Which solvable potential comes closest to a regularized Yukawa well?

In the continuum in three dimensions, H = −∇² + V(r) (ħ = 1, mass ½), with V(r) = −20(e^(−r) − e^(−3r))/r. With n radial nodes, bound the levels (n = 0, ℓ = 0), (n = 0, ℓ = 1) and (n = 1, ℓ = 0) by pointwise comparison with solvable potentials. Errors, in brackets, are relative to the binding energy.

Bounds are rounded outwards (lower ones down, upper ones up). Errors and the gap come from the printed numbers.

Let U be V plus the centrifugal term. If U − W ≥ c everywhere, min–max puts each level above c plus W's level, and U − W ≤ c puts it below. Each c is proved in interval arithmetic, for rounded parameters. Only some of the forms tried are listed. On each side the last is the best, leaving aside any that barely improves on a simpler one. Errors are measured from the middle of the node count's interval.

For n = 0, ℓ = 0, U = −20(e^(−r) − e^(−3r))/r, and a validated node count gives −9.333 < E < −9.332.
- The Coulomb form, W = s(s − 1)/r² − b/r, has the level −b²/(2n + 2s)². With s = 1 and b = 5.26: W = −5.26/r and U − W ≥ −5.32, tightest at r ≈ 0.38. Adding −(5.26/2)² ≈ −6.917 gives E ≥ −12.24 (31%).
- The Pöschl–Teller form, W = α²s(s − 1)/sinh²(αr) − α²b(b + 1) sech²(αr), has the level −α²(b − s − 2n)² if b > s + 2n. With α = 2, s = 0.93 and b = 1.97: W = −0.2604/sinh²(2r) − 23.4036 sech²(2r) and U − W ≥ −5.573, tightest at r ≈ 0.16 and 0.66. Adding −(2·1.04)² ≈ −4.326 gives E ≥ −9.90 (6.1%).
- From below, the search found no gain from moving s away from 1 in the Coulomb form.
- Kratzer, with s = 1.75 and b = 12.6: W = 1.3125/r² − 12.6/r and U − W ≤ 5.135, tightest at r ≈ 0.30 and 1.3. Adding −(12.6/3.5)² ≈ −12.960 gives E ≤ −7.82 (16%).
- Pöschl–Teller, with α = 1.5, s = 1 and b = 2.92: W = −25.7544 sech²(1.5r) and U − W ≤ 0.043, tightest at r ≈ 0.48 and ∞. Adding −(1.5·1.92)² ≈ −8.294 gives E ≤ −8.25 (12%).
- The trigonometric Rosen–Morse form, W = s(s − 1)α²/sin²(αr) − bα cot(αr), has the level −b²/(2n + 2s)² + α²(n + s)² inside a wall at π/α. With α = 1.5, s = 1.38 and b = 7.08: W = 1.1799/sin²(1.5r) − 10.62 cot(1.5r) and U − W ≤ −6.157, tightest at r ≈ 0.20 and 0.73. Adding 2.07² − (7.08/2.76)² ≈ −2.295 gives E ≤ −8.45 (9.5%).
The gap is 16%. This is how far the two best curves lie from U:
r | 0.13 | 0.28 | 0.51 | 0.84 | 1.3
probability inside r | 2% | 15% | 49% | 85% | 98%
Pöschl–Teller, below | 0.30 | 0.54 | 0.23 | 0.29 | 2.21
trigonometric Rosen–Morse, above | 2.43 | 0.31 | 0.30 | 0.10 | 3.32

For n = 0, ℓ = 1, U = −20(e^(−r) − e^(−3r))/r + 2/r², and a validated node count gives −2.148 < E < −2.147.
- Pöschl–Teller, with α = 1.3, s = 1.76 and b = 2.66: W = 2.260544/sinh²(1.3r) − 16.453164 sech²(1.3r) and U − W ≥ −0.948, tightest at r ≈ 0.45 and 1.2. Adding −(1.3·0.9)² ≈ −1.369 gives E ≥ −2.32 (8.0%).
- Pöschl–Teller, with α = 1.2, s = 2 and b = 3.11: W = 2.88/sinh²(1.2r) − 18.406224 sech²(1.2r) and U − W ≤ 0.067, tightest at r ≈ 0.85 and 5.0. Adding −(1.2·1.11)² ≈ −1.774 gives E ≤ −1.70 (21%).
- Kratzer, with s = 2.46 and b = 13.6: W = 3.5916/r² − 13.6/r and U − W ≤ 5.669, tightest at r ≈ 1.1. Adding −(13.6/4.92)² ≈ −7.641 gives E ≤ −1.97 (8.3%).
- The Eckart form, W = s(s − 1)α²/sinh²(αr) − bα coth(αr), has the level −b²/(2n + 2s)² − α²(n + s)² if b > 2α(n + s)². With α = 0.58, s = 2.65 and b = 17: W = 1.470909/sinh²(0.58r) − 9.86 coth(0.58r) and U − W ≤ 10.621, tightest at r ≈ 1.3. Adding −(17/5.3)² − 1.537² ≈ −12.6507 gives E ≤ −2.02 (5.9%).

For n = 1, ℓ = 0, U = −20(e^(−r) − e^(−3r))/r, and a validated node count gives −0.8631 < E < −0.8630.
- Pöschl–Teller, with α = 1.3, s = 0.85 and b = 3.35: W = −0.215475/sinh²(1.3r) − 24.627525 sech²(1.3r) and U − W ≥ −0.9171, tightest at r ≈ 0.19 and 1.6. Adding −(1.3·0.5)² ≈ −0.4225 gives E ≥ −1.340 (55%).
- Kratzer, with s = 1.5 and b = 9.83: W = 0.75/r² − 9.83/r and U − W ≤ 3.4464, tightest at r ≈ 0.19 and 1.7. Adding −(9.83/5)² ≈ −3.8652 gives E ≤ −0.418 (52%).
- Eckart, with α = 0.55, s = 1.75 and b = 13.1: W = 0.39703125/sinh²(0.55r) − 7.205 coth(0.55r) and U − W ≤ 7.4503, tightest at r ≈ 0.27 and 2.1. Adding −(13.1/5.5)² − 1.5125² ≈ −7.9607 gives E ≤ −0.510 (41%).

By these comparisons, the step from (n = 0, ℓ = 1) up to (n = 1, ℓ = 0) is between 0.6 and 1.9, which proves their order.